The monomer–dimer gas on a three-dimensional net with coordination 5 and 6

The infinite net has sites A, B and C in each cell (r₁,r₂,r₃). The bonds are A–A(1,0,0), A–B, A–B(0,1,0), A–C(0,0,−1), B–B(1,0,0), B–C, B–C(0,−1,0), C–C(1,0,0) and their translates, where a bare letter means cell 0. Dimers cover bonds, no two sharing a site, with activity z = 2. Bound the pressure p = lim (ln Z)/N per site.

Bounds are rounded outwards (lower ones down, upper ones up). Gaps and percentages come from the printed numbers.

By Heilmann–Lieb the matching polynomial's roots are real, with squares x ≤ 4(6 − 1) = 20. So p is the mean of g(x) = ½ ln(1 + 2x), whose derivatives alternate in sign. By Godsil, ⟨xᵏ⟩ counts closed walks of length 2k on the tree of self-avoiding paths.

From A or C, the paths of 1, 2, … steps number 5, 22, 98, 412, 1740, and the closed walks of 2, 4, … steps 5, 5² + 3×4 + 2×5 = 47, 5³ + 2×5×22 + 3×4² + 2×5² + 98 = 541, then 6887 and 93057.
From B, the paths of 1, 2, … steps number 6, 26, 110, 462, 1962, and the closed walks of 2, 4, … steps 6, 6² + 4×4 + 2×5 = 62, 6³ + 2×6×26 + 4×4² + 2×5² + 110 = 752, then 9870 and 135872.
With six rings of 4 bonds per cell, the mean first departs from that on the tree of all non-reversing paths at k = 4: 23692/3 − 8×6/3 = 23644/3.

For k = 0, 1, …, the moments mₖ = ⟨xᵏ⟩ begin 1, 16/3, 52, 1834/3, 23644/3, 321986/3, 1515534, 65871934/3. The means of (20 − x)xᵏ begin 44/3, 164/3, 1286/3, 13036/3, 50298, 1893118/3.

A Gauss, Radau or Lobatto rule replaces the spectrum by a few weighted nodes with the same moments up to order K, fixing none, one or both ends of x's range as nodes. The others are the roots of a polynomial that is orthogonal under the weight which vanishes at those ends. The rule integrates a Hermite interpolant of g, whose remainder has one sign, so rules with a node at 0 give lower bounds and the others upper bounds.
K = 1: Lobatto gives (11/15) g(0) + (4/15) g(20), so p ≥ 0.495.
   Gauss gives g(16/3), so p ≤ 1.229.
K = 2: Radau gives (53/117) g(0) + (64/117) g(39/4), so p ≥ 0.826.
   Radau gives (484/537) g(41/11) + (53/537) g(20) ≈ 0.9620 + 0.1833, so p ≤ 1.146.
K = 3: Lobatto gives 0.38476 g(0) + 0.57338 g(643/82) + 0.041859 g(20) ≈ 0 + 0.8069 + 0.0777, so p ≥ 0.884.
   Gauss, from the roots of 106x² − 1503x + 2504, gives 0.67014 g(1.9282) + 0.3299 g(12.25) ≈ 0.530 + 0.534, so p ≤ 1.064.
K = 4: Radau, from the roots of 1252x² − 23050x + 81227, gives 0.2881 g(0) + 0.49289 g(4.749) + 0.21905 g(13.66) ≈ 0 + 0.579 + 0.366, so p ≥ 0.945.
   Radau, from the roots of 7422x² − 90670x + 121027, gives 0.603153 g(1.52524) + 0.37852 g(10.69) + 0.018331 g(20) ≈ 0.4219 + 0.5883 + 0.0340, so p ≤ 1.045.
K = 5: Lobatto, from the roots of 121027x² − 1995580x + 6028097, gives 0.2588 g(0) + 0.4690 g(3.983) + 0.2641 g(12.51) + 0.008149 g(20) ≈ 0 + 0.514 + 0.430 + 0.015, so p ≥ 0.959.
   Gauss, from the roots of 70193x³ − 1592960x² + 8817223x − 7102590, gives 0.4818 g(0.9674) + 0.3631 g(7.201) + 0.1551 g(14.53) ≈ 0.2594 + 0.4964 + 0.2639, so p ≤ 1.020.

Gaps are relative to the last row's midpoint, p ≈ 0.995, and some odd K are skipped.
K | p ≥ | p ≤ | gap/p
6 | 0.977 | 1.014 | 3.7%
7 | 0.981 | 1.005 | 2.4%
8 | 0.987 | 1.003 | 1.6%
10 | 0.9918 | 0.9978 | 0.60%
12 | 0.9934 | 0.9960 | 0.26%
These rules and 12 exact moments took 3 s. The Mayer series begins 16/3 − 52 + 7336/9 − 47288/3 ≈ −14994, with growing terms. Over a range of z, K = 8 gives:
z | p ≥ | p ≤
1/2 | 0.53243 | 0.53311
1 | 0.7453 | 0.7493
2 | 0.987 | 1.003
4 | 1.250 | 1.287
8 | 1.525 | 1.595
20 | 1.899 | 2.028

The covered share of the sites is ρ = ⟨zx/(1 + zx)⟩. Its derivatives in x alternate too, and the rules without the top node are Padé approximants. These are the first few.
ρ ≤ 16z/(3 + 16z) ≤ 0.9143
ρ ≥ 64z/(12 + 117z) ≥ 0.5203
ρ ≤ (1696z + 7512z²)/(318 + 4509z + 7512z²) ≤ 0.8491
ρ ≥ (20032z + 173488z²)/(3756 + 69150z + 243681z²) ≥ 0.6572
ρ ≤ (1123088z + 14537252z² + 21307770z³)/(210579 + 4778880z + 26451669z² + 21307770z³) ≤ 0.8071
K = 12 gives 0.749 ≤ ρ ≤ 0.762. The Bethe approximation, which ignores rings, gives p ≈ 0.9929, and that lies 0.050% of p below the lower bound.